Cutting planes from counting electrons and coupling spins: two empty orbitals and three lone pairs of vinyl chloride with its C1–C2 bond stretched to 3.25 Å

Vinyl chloride (C₂H₃Cl, SMILES C=CCl, with its heavy atoms numbered from the left), with its C1–C2 bond stretched from 1.32 to 3.25 Å. It lies in the xy plane. We keep 6 electrons in 5 localized RHF/6-31G* orbitals, and freeze the other 26. Filled in the mean field: 1 = sp(C2), 2 = pz(Cl), 3 = pz(C1). Empty: 4 = pz(C2), 5 = p(C1).

H = Σ h_pq E_pq + ½ Σ (pq|rs)(E_pq E_rs − δ_qr E_ps), where E_pq = a_p†a_q + b_p†b_q, and a and b annihilate up and down electrons. Our bounds are for this finite model, defined by these rounded integrals, with h_pq = h_qp, (pq|rs) = (qp|rs) = (rs|pq) and all others zero. All energies are in millihartree.
h11 = −2060, h22 = −1787, h33 = −1443, h44 = −1796, h55 = −1556, h15 = −29, h23 = −5, h24 = −94, h34 = −13
(11|11) = 647, (11|22) = 271, (11|33) = 187, (11|44) = 525, (11|55) = 223, (22|22) = 494, (22|33) = 121, (22|44) = 320, (22|55) = 132, (33|33) = 543, (33|44) = 155, (33|55) = 517, (44|44) = 571, (44|55) = 179, (55|55) = 632
(12|12) = 5, (13|13) = 1, (14|14) = 71, (15|15) = 12, (24|24) = 47, (34|34) = 1, (35|35) = 32, (45|45) = 1
(11|15) = 53, (11|23) = 3, (11|24) = 75, (11|34) = 10, (22|15) = 17, (22|23) = −1, (22|24) = −60, (22|34) = 6, (33|15) = −31, (33|23) = −1, (33|24) = 11, (33|34) = −15, (44|15) = 45, (44|23) = 3, (44|24) = 75, (44|34) = 12, (55|15) = −38, (55|23) = −1, (55|24) = 15, (55|34) = −13
(12|13) = 1, (12|14) = 17, (12|45) = 2, (13|14) = 3, (13|35) = −3, (14|25) = 2, (14|35) = −2, (14|45) = 8, (15|24) = 8, (15|34) = 2, (23|24) = 1, (24|34) = 2, (35|45) = −1

How far can a lower bound on the energy E of the lowest singlet be raised by linear inequalities that can be derived by hand, with no new matrix conditions? The variational 2-RDM (two-electron reduced density matrix) lower bound, or bootstrap, is a semidefinite program. Its unknowns are the one- and two-body moments (expectation values), and it minimizes ⟨H⟩ under conditions that the true state meets. The moments that it finds, the minimizer, need not be those of any state. They can be taken real, and averaged over spin rotations and the changes of orbitals' signs that leave H unchanged. We start with the sum rules ⟨N⟩ = 6, ⟨E_pq N⟩ = 6⟨E_pq⟩ and ⟨S²⟩ = 0, and with ⟨O†O⟩ ≥ 0 for every O that removes two electrons (the P condition), adds two (Q) or moves one (G). At each step we try several further conditions, and keep the cheapest that gains at least two thirds as much as the best.

For orbital 1, say, n1 = E11, m1 = 2 − n1, q1 = n1 − 1, S1 is its spin, and z1 and s1 project on zero and single occupation. A configuration lists the number of electrons in each orbital. The upper bound comes from a truncated configuration-interaction (CI) trial state, here CI in the configurations 12111, 22110, 22200, 12201, 11121 and 02112, at −6644.660. Its main configurations, with their weights rounded down, are 12111 88.3%, 22110 10.5%, 22200 0.39%, 12201 0.30%, 02112 0.23%, 11121 0.19%. We build several such states with the help of full CI, which is affordable here, and pick one with a small error. Full CI also guides the search, by showing how much is left to gain. Numbers are computed in floating point unless they are called proved. Proved bounds are rounded outwards. Unproved energies and gains can be off by 1 in their last digit, as we round them so that they add up. Working uses the printed numbers, an expectation value given without working uses the unrounded moments, and a 0 may be a small number rounded.

Step 1. P, Q and G give −6652.297, which leaves a gap of 7.637. We show a few of the moments, rounded, in units of 10⁻⁴. We mostly pick ones that differ a lot from the trial state's, or that a test below depends on.
moment | meaning | trial state | minimizer
q5 | excess electrons in p(C1) | −1070 | −1805
q1q3 | excess electrons in sp(C2) times excess electrons in pz(C1) | 39 | 1233
q1q4 | excess electrons in sp(C2) times excess electrons in pz(C2) | −39 | −1765
q3q5 | excess electrons in pz(C1) times excess electrons in p(C1) | −39 | −1092
S1·S3 | spin correlation of sp(C2) and pz(C1) | −4268 | −2068
S4·S5 | spin correlation of pz(C2) and p(C1) | −4256 | −2164
E41² | a pair from sp(C2) to pz(C2) | 0 | −530
Against the trial state, the minimizer changes the terms of H that move no electrons by +3.26. Among the others, it saves most on moving a pair from sp(C2) to pz(C2) (−3.76), then a pair from pz(C1) to p(C1) (−2.16), then an electron from pz(C1) to pz(C2) (−1.51).

To find the numbered tests, we scan thousands of simple inequalities at the minimizer, and pick a few that it breaks, favouring short ones with a large estimated gain. For contrast, we sometimes add one that it meets.

(1) X = −q3 − q5, or 2 less the electrons in pz(C1) and p(C1), takes integer values, so X² ≥ X.
⟨X⟩ = ⟨−q3 − q5⟩ = −222 − (−1805) = 1583
⟨X²⟩ = ⟨2 − s3 − s5 + 2 q3q5⟩ = 20000 − 9177 − 7572 + 2(−1092) = 1067
⟨½X(X − 1)⟩ = ½(1067) − ½(1583) = −258, which is impossible. The trial state gives 54. Mixing in 258/312 ≈ 83% of the trial state would repair it, so alone it can close at most that much of the gap.

(2) An orbital that is empty or doubly occupied acts as a spin ½ (Anderson's pseudospin), which adding a pair flips. W = ¼[(n1 − 1)(n3 − 1) + (E13² + E31²)] is a product of the pseudospins of sp(C2) and pz(C1). It is ¼ or −¾ if neither is singly occupied, and otherwise 0. So W ≤ ¼(1 − s3).
⟨¼(1 − s3) − W⟩ = ⟨¼ − ¼ s3 − ¼ q1q3 − ½ E31²⟩ = 2500 − ¼(9177) − ¼(1233) − ½(102) = −153.5, which is impossible. The trial state gives 7.6.

(3) An odd number of electrons in sp(C2) and pz(Cl) leaves a net spin. With Y = q1 − m2 + 2 q4 and T = S1 − S2, Y + 2Tz is odd, so its square is at least 1, and averaging over rotations gives 3Y² + 4T² ≥ 3.
⟨Y²⟩ = ⟨5 + m2 − s1 + 2 z2 − 4 s4 − 2 q1m2 + 4 q1q4 − 4 m2q4⟩ = 50000 + 41 − 6755 + 2(5) − 4(8603) − 2(9) + 4(−1765) − 4(40) = 1646
⟨T²⟩ = ⟨¾ s1 + ¾ s2 − 2 S1·S2⟩ = ¾(6755) + ¾(31) − 2(3) = 5083.5
⟨3Y² + 4T² − 3⟩ = 3(1646) + 4(5083.5) − 30000 = −4728, which is impossible. The trial state gives 446.

A condition's cost is its number of Lagrange multipliers: one for an equation or inequality, and r(r + 1)/2 for each spin block with r rows, which makes 1000 for P, Q and G. Its gain is the rise in the bound when we add it and solve again.
condition | cost | gain
(1) alone | 1 | 1.765
(2) alone | 1 | 0.421
(3) alone | 1 | 2.209
(1), (2) and (3) | 3 | 2.356
(1) for every choice of orbitals | 10 | 2.156
(2) for every choice of orbitals | 20 | 0.421
(3) for every choice of orbitals | 30 | 2.363
We keep (3) alone, and the gap falls to 5.428.

Step 2.
moment | meaning | trial state | minimizer
q1 | excess electrons in sp(C2) | 1070 | 2360
s1 | sp(C2) singly occupied | 8883 | 7470
q1q5 | excess electrons in sp(C2) times excess electrons in p(C1) | −1117 | −2174
S1·S3 | spin correlation of sp(C2) and pz(C1) | −4268 | −2299
E43 | an electron from pz(C1) to pz(C2) | 931 | 1507

(4) X = q1 + q5, the electrons in sp(C2) and p(C1) less 2, takes integer values, so X² ≥ X.
⟨X⟩ = ⟨q1 + q5⟩ = 2360 + (−1423) = 937
⟨X²⟩ = ⟨2 − s1 − s5 + 2 q1q5⟩ = 20000 − 7470 − 8029 + 2(−2174) = 153
⟨½X(X − 1)⟩ = ½(153) − ½(937) = −392, which is impossible. The trial state gives 0.

(5) W = 3 S1·S5 − 5 S1·S4 vanishes unless sp(C2) has an unpaired electron. If only orbital 5 has one too, W ≥ −9/4, and if only 4 has, W ≥ −5/4. If both have, W is −½ in the quartet and −3 or 4 in the doublets. So W ≥ −3 s1.
⟨3 s1 + 3 S1·S5 − 5 S1·S4⟩ = 3(7470) + 3(−5137) − 5(1829) = −2146, which is impossible. The trial state gives 1816. So alone it can close at most 2146/3962 ≈ 54% of the gap.

(6) Let T = S1 + S2 + S5, the spin of sp(C2), pz(Cl) and p(C1), and X = s5 − s1 − s2. If just 5 is singly occupied, X = 1 and a spin is left over, so T² ≥ ¾. Otherwise X ≤ 0. So T² ≥ ¾X.
⟨T² − ¾X⟩ = ⟨(3/2) s1 + (3/2) s2 + 2 S1·S2 + 2 S1·S5 + 2 S2·S5⟩ = (3/2)(7470) + (3/2)(38) + 2(5) + 2(−5137) + 2(−8) = 982, so it holds. The trial state gives 4133.

(7) Let F be the part of H on sp(C2), pz(C1) and p(C1), with the mean field of electrons outside (2 in orbital 2, 1 in orbital 4), which makes h11 = −1033.5, h33 = −1046.5, h55 = −1113.5, h13 = 0, h15 = 46 and h35 = 0.
Diagonalizing it for each number of electrons and spin that can occur there, and rounding down to eighths, shows that F is at least: (0, 0) 0, (1, ½) −1134.5, (2, 0) −1949.375, (2, 1) −1936, (3, ½) −2326.875, (3, 3/2) −2311.5, (4, 0) −2253.25, (4, 1) −2291.875, (5, ½) −1901.625, (6, 0) −947.
With X = n1 + n3 + n5 − 3 and T = S1 + S3 + S5, it follows that F ≥ L = −2283.375 − 152 X + 182 X² − 58 T². This is a subsystem constraint.
As plain numbers, the minimizer has ⟨F⟩ = −2317.82, ⟨X⟩ = 0.1097, ⟨X²⟩ = 0.1325 and ⟨T²⟩ = 0.6506, so ⟨F − L⟩ = −2317.82 + 2283.375 + 152(0.1097) − 182(0.1325) + 58(0.6506) ≈ −4.15, which is impossible. The trial state gives 1.08. So alone it can close at most 4.15/5.23 ≈ 79% of the gap.

condition | cost | gain
(4) alone | 1 | 0.445
(5) alone | 1 | 0.250
(7) alone | 1 | 0.404
(1) alone | 1 | 0.083
(4) for every choice of orbitals | 10 | 0.488
(1) for every choice of orbitals | 10 | 0.409
(6) for every choice of orbitals | 30 | 0.000
(5) for every choice of orbitals | 60 | 0.250
The last addition has cut the gain of (1) from 1.765 to 0.083. We keep (4) alone, and the gap falls to 4.983.

Step 3.
moment | meaning | trial state | minimizer
S1·S3 | spin correlation of sp(C2) and pz(C1) | −4268 | −2504
S3·S4 | spin correlation of pz(C1) and pz(C2) | −5381 | −6378
S3·S5 | spin correlation of pz(C1) and p(C1) | 2209 | 1770
S4·S5 | spin correlation of pz(C2) and p(C1) | −4256 | −2527
E51 | an electron from sp(C2) to p(C1) | −3265 | −3730

(8) An odd number of electrons in pz(Cl), pz(C1), pz(C2) and p(C1) leaves a net spin. With Y = m2 + q3 − q4 + q5 and T = S2 + S3 + S4 + S5, Y + 2Tz is odd, so 3Y² + 4T² ≥ 3.
⟨Y²⟩ = ⟨3 + m2 + 2 z2 − s3 − s4 − s5 + 2 m2q3 − 2 m2q4 + 2 m2q5 − 2 q3q4 + 2 q3q5 − 2 q4q5⟩ = 30000 + 45 + 2(2) − 9520 − 9242 − 8357 + 2(1) − 2(44) + 2(−4) − 2(−413) + 2(−456) − 2(428) = 1894
⟨T²⟩ = ⟨¾ s2 + ¾ s3 + ¾ s4 + ¾ s5 + 2 S2·S3 + 2 S2·S4 + 2 S2·S5 + 2 S3·S4 + 2 S3·S5 + 2 S4·S5⟩ = ¾(41) + ¾(9520) + ¾(9242) + ¾(8357) + 2(−28) + 2(0) + 2(−9) + 2(−6378) + 2(1770) + 2(−2527) = 6026
⟨3Y² + 4T² − 3⟩ = 3(1894) + 4(6026) − 30000 = −214, which is impossible. The trial state gives 367. So alone it can close at most 214/581 ≈ 37% of the gap.

A triangle inequality says that the probabilities of an occupation pattern on three spin orbitals and of its opposite have a nonnegative sum.
condition | cost | gain
(8) alone | 1 | 0.156
(7) alone | 1 | 0.417
(1) for every choice of orbitals | 10 | 0.060
(8) for every choice of orbitals | 30 | 0.193
all triangle inequalities | 240 | 0.000
We keep (7) alone, and the gap falls to 4.566.

One more scan finds no promising inequality that differs much from the earlier tests, so we stop.

Erdahl's T1 condition is ⟨O†O + OO†⟩ ≥ 0 for any sum O of products of three annihilators. The three-body terms cancel. T2 is like T1, but for products of a creator followed by two annihilators. T2′ extends T2 by letting each of its two squares add its own single annihilators, on any of the same orbitals, to O.
These three additions cost 3, and close 40% of the gap. Leaving out each addition in turn would lose 2.407, 0.458 and 0.417. For comparison, P, Q and G would leave 1.146 with all of T1 at a cost of 875, or 1.006 with all of T2′ at a cost of 10455. On top of all of T2′, our inequalities would add next to nothing.

For the conditions that we kept, the Lagrange multipliers write H as a constant plus terms with nonnegative expectation values (a sum-of-squares certificate, too long to print). Rounding them and the trial state, checking in exact arithmetic and rounding the result outwards proves −6649.226 ≤ E ≤ −6644.659.
Evaluating the certificate in the trial state shows where the remaining gap is, rounded so as to add up: 0.655 in P, 0.538 in Q, 2.792 in G, 0.390 in (3) and 0.191 in (7). The other condition has under 0.001. Full CI gives −6645.546, so 0.886 of the gap is the trial state's own error.